Frustrating spins 1/2 and 5/2 on a ring of 7 with one edge capped

Sites 1, 2, 3, 4, 6, 7 have spin s = 1/2; sites 5, 8 have spin s = 5/2. H = Σ J Sᵢ·Sⱼ over 9 bonds:
J = 2 on 1–8, 2–8, 4–5, 5–6
J = 1 on 1–7, 2–3, 3–4, 6–7
J = x on 1–2
As x rises from 0, bound the first point x* at which the ground state's total spin changes.

Bounds are rounded outwards (lower ones down, upper ones up), and the intercepts and slopes of the states' lines are rounded up. Percentages come from the printed bounds.

Write H = A + xB. For x ≤ 0, Lieb–Mattis applies to the sublattices {1,2,4,6} and {3,5,7,8}, of spins 4×1/2 = 2 and 2×1/2 + 2×5/2 = 6, so S = 4. Let E be the lowest energy with S = 4, and F that of the other 8 sectors. Certified diagonalization (<0.1 s) gives, at x = 0:
S | multiplets | energy ≥ | slope ⟨B⟩ ≤
0 | 20 | −14.075 | 0.245
1 | 50 | −14.129 | 0.248
2 | 62 | −14.348 | 0.248
3 | 63 | −14.563 | 0.247
4 | 57 | −14.774 | 0.247
5 | 42 | −9.333 | 0.248
6 | 22 | −3.785 | 0.250
7 | 7 | 3.577 | 0.251
The one sector left out has energy ≥ 10.999.

Split B into solvable pieces:
  S₁·S₂ ≥ −(1/2)×(1/2 + 1) = −0.75
So B ≥ −0.75. By Weyl, F ≥ −14.563 − 0.75x while E's state at x = 0 gives E ≤ −14.773 + 0.247x, so x* ≥ 0.21/0.997 ≥ 0.210.

E and F are concave, so they lie above their chords and below their states' lines ⟨A⟩ + x⟨B⟩. The spin holds while one of E's lines is under F's chords, and has changed once one of F's lines is under E's chords. A coarse scan first finds the spin changed at x = 10, so start there.
x = 10: E ≥ −14.916 with line −7.44 − 0.747x, and F ≥ −14.964 (S = 0) with line −7.669 − 0.729x.
  −14.773 + 0.247x minus F's chord is −0.21 at 0 and 2.661 at 10, so x* ≥ 10×0.21/2.871 ≥ 0.73.
  −7.669 − 0.729x minus E's chord is 7.105 at 0 and −0.043 at 10, so x* ≤ 10×7.105/7.148 ≤ 9.94.
x = 5: E ≥ −13.573 with line −14.685 + 0.223x, and F ≥ −13.358 (S = 3) with line −14.473 + 0.224x.
  [0, 5] is safe: at worst, where two of E's lines meet at 0.088/0.024, −13.867 < −13.680.
  −14.685 + 0.223x minus F's chord is −0.212 at 5 and 2.509 at 10, so x* ≥ 5 + 5×0.212/2.721 ≥ 5.38.
  −7.669 − 0.729x minus E's chord is 2.259 at 5 and −0.043 at 10, so x* ≤ 5 + 5×2.259/2.302 ≤ 9.91.
x = 8: E ≥ −13.422 with line −7.454 − 0.745x, and F ≥ −13.554 (S = 0) with line −8.328 − 0.653x.
  −14.685 + 0.223x minus F's chord is −0.212 at 5 and 0.653 at 8, so x* ≥ 5 + 3×0.212/0.865 ≥ 5.73.
  −8.328 − 0.653x minus E's chord is 1.98 at 5 and −0.13 at 8, so x* ≤ 5 + 3×1.98/2.11 ≤ 7.82.
x = 7: E ≥ −13.233 with line −13.506 + 0.04x, and F ≥ −13.047 (S = 3) with line −12.84 − 0.029x.
  [5, 7] is safe: at worst, where two of E's lines meet at 1.179/0.183, −13.248 < −13.134.
  −13.506 + 0.04x minus F's chord is −0.179 at 7 and 0.368 at 8, so x* ≥ 7 + 1×0.179/0.547 ≥ 7.32.
  −8.328 − 0.653x minus E's chord is 0.334 at 7 and −0.13 at 8, so x* ≤ 7 + 1×0.334/0.464 ≤ 7.72.
x = 7.5: E ≥ −13.2601 with line −11.9922 − 0.169x, and F ≥ −13.2443 (S = 0) with line −8.9248 − 0.5759x.
  [7, 7.5] is safe: at worst, at 7.5, −13.259 < −13.245.
  −11.9922 − 0.169x minus F's chord is −0.0154 at 7.5 and 0.2098 at 8, so x* ≥ 7.5 + 0.5×0.0154/0.2252 ≥ 7.534.
  −8.9248 − 0.5759x minus E's chord is 0.01605 at 7.5 and −0.11 at 8, so x* ≤ 7.5 + 0.5×0.01605/0.12605 ≤ 7.564.
x = 7.58: E ≥ −13.2753 with line −11.6723 − 0.2114x, and F ≥ −13.291 (S = 0) with line −8.8 − 0.5924x.
  −11.9922 − 0.169x minus F's chord is −0.0154 at 7.5 and 0.01778 at 7.58, so x* ≥ 7.5 + 0.08×0.0154/0.03318 ≥ 7.5371.
  −8.9248 − 0.5759x minus E's chord is 0.01605 at 7.5 and −0.014822 at 7.58, so x* ≤ 7.5 + 0.08×0.01605/0.030872 ≤ 7.5416.

So 7.5371 ≤ x* ≤ 7.5416. The width is 0.060% of the lower end, and Weyl's bound reached 2.8% of that end. Classical spins start to cant near 5.24. Further diagonalization finds a ground state with S = 0 at x = 7.56 and 10.